Zero-range trimers of two identical ¹⁷⁴Yb bosons and one ¹³³Cs atom

Two identical ¹⁷⁴Yb bosons and one ¹³³Cs atom are at rest in the continuum, with orbital angular momentum L = 0. Units are such that ħ²/2m = 133/174 and 1. The ¹⁷⁴Yb–¹³³Cs pairs alone have zero-range s-wave forces, which act only while the third particle's wave number q is below Λ = 1. The scattering length is a = −50, −200, −1000, ∞, 5000, 200 or 40. Enclose the trimers' energies E = −B.

Bounds and ranges are rounded outwards (lower ends down, upper ends up), with λ rounded up. Percentage excesses and successive ratios come from the printed bounds.

Counting levels. Below the dimer threshold, the number of levels under −B equals the number of eigenvalues above 1 of the Skorniakov–Ter-Martirosian kernel K(q, q′) on 0 < q < Λ (Birman–Schwinger). With k = ħ²/2m, a pair ij and its spectator l have kinetic energy κp² + νq², where κ = kᵢ + kⱼ and ν = kₗ + kᵢkⱼ/κ, and d(q) is the pair's inverse scattering amplitude. Passing a particle k from a pair κ to a pair κ′ contributes w/(π sin φ) times the Legendre function Q₀(z) = artanh(1/z), where sin φ = k/√(κκ′) and w counts the exchanges:
¹⁷⁴Yb–¹³³Cs has κ = 307/174 and ν ≈ 1.198, so d(q) = √(0.6788q² + 0.5668B) − 1/a;
w = 1 and sin φ ≈ 0.5668 give K ≈ 0.5616 Q₀[((307/174)q² + (307/174)q′² + B)/(2qq′)]/√(d(q) d(q′)).
These decimals are rounded, and everything is calculated from the unrounded κ, ν and sin φ.

Scale invariance. At B = 1/a = 0 and without the cut-off, K multiplies q^(is − 1/2) by 2w sinh(φs)/[s sin 2φ cosh(πs/2)]. At s = 0 and φ ≈ 0.60259 this becomes 2wφ/sin 2φ, which is at most λ = 1.291. It falls to 1 at s₀ ∈ [0.48854, 0.48855], so when every a is infinite there is an Efimov tower, with energy ratios tending to exp(2π/s₀) ≈ 3.85×10⁵. Since Q₀ is positive and falls as B grows, Schur's test rules out levels below −B if d(q) ≥ λq√(ν/κ) for all q < Λ. Take a = ∞. The worst q is Λ, so B ≤ κ(λΛ√(ν/κ) + 1/a)² − νΛ² ≤ 0.799.

Sharper tests. A trace of K² or K⁴ below 1 also excludes levels. For two-sided bounds, K is interpolated at n Gauss points on each of about 11 panels (more at shallower depths). Analyticity bounds the error in the Hilbert–Schmidt norm by a δ ∝ 3⁻ⁿ, and no eigenvalue moves by more. For the lowest level:
test | B ≥ | B ≤ | its excess over the best lower bound | time
Schur's test | – | 0.799 | 9.4×10⁵% | <0.01 s
tr K² < 1 | – | 0.000806 | 844% | 0.05 s
tr K⁴ < 1 | – | 0.000142 | 66% | 0.05 s
n = 7, δ ≈ 0.15 | – | 0.00347 | 3963% | 0.1 s
n = 10, δ ≈ 0.0056 | 6.9×10⁻⁵ | 0.00011 | 29% | 0.09 s
n = 14, δ ≈ 6.9×10⁻⁵ | 8.519×10⁻⁵ | 8.561×10⁻⁵ | 0.25% | 0.1 s
n = 19, δ ≈ 2.9×10⁻⁷ | 8.53984×10⁻⁵ | 8.54014×10⁻⁵ | 0.0035% | 0.2 s
At that level K's largest eigenvalues in size are about 1.000, 0.548, 0.268, 0.129 and 0.063; all but the 1 are slack in the traces. As the depth below threshold shrinks, the three highest eigenvalues rise (uncertified; the trace runs over all, unrounded):
depth | first | second | third | tr K²
0.009 | 0.7242 | 0.2291 | 0.0687 | 0.5822
0.0009 | 0.8911 | 0.3949 | 0.1589 | 0.9804
9×10⁻⁵ | 0.9981 | 0.5449 | 0.2653 | 1.385
9×10⁻⁶ | 1.069 | 0.6703 | 0.3738 | 1.790
9×10⁻⁷ | 1.117 | 0.7721 | 0.4764 | 2.195
9×10⁻⁹ | 1.177 | 0.9197 | 0.6519 | 3.006
9×10⁻¹¹ | 1.211 | 1.016 | 0.7866 | 3.817

The spectrum, with n = 19 (14 for the last column) and up to five levels. Depths are measured from the threshold.
a | threshold B | depths of the levels | any other is shallower than
−50 | 0 | none found | 1×10⁻¹¹
−200 | 0 | none found | 1×10⁻¹¹
−1000 | 0 | [4.163×10⁻⁵, 4.164×10⁻⁵] | 1×10⁻¹¹
∞ | 0 | [8.5398×10⁻⁵, 8.5402×10⁻⁵]; [2.2179×10⁻¹⁰, 2.2183×10⁻¹⁰] | 1×10⁻¹¹
5000 | 7.057×10⁻⁸ | [9.520×10⁻⁵, 9.521×10⁻⁵]; [3.896×10⁻⁸, 3.897×10⁻⁸] | 1×10⁻¹¹
200 | 4.411×10⁻⁵ | [0.0003807, 0.0003808] | 4×10⁻⁹
40 | 0.001103 | [0.002125, 0.002126] | 1×10⁻⁷
At a = ∞ successive ratios lie in [3.849×10⁵, 3.851×10⁵], against the limit of about 3.85×10⁵. At a = −1000 the trimer is Borromean, as no pair binds.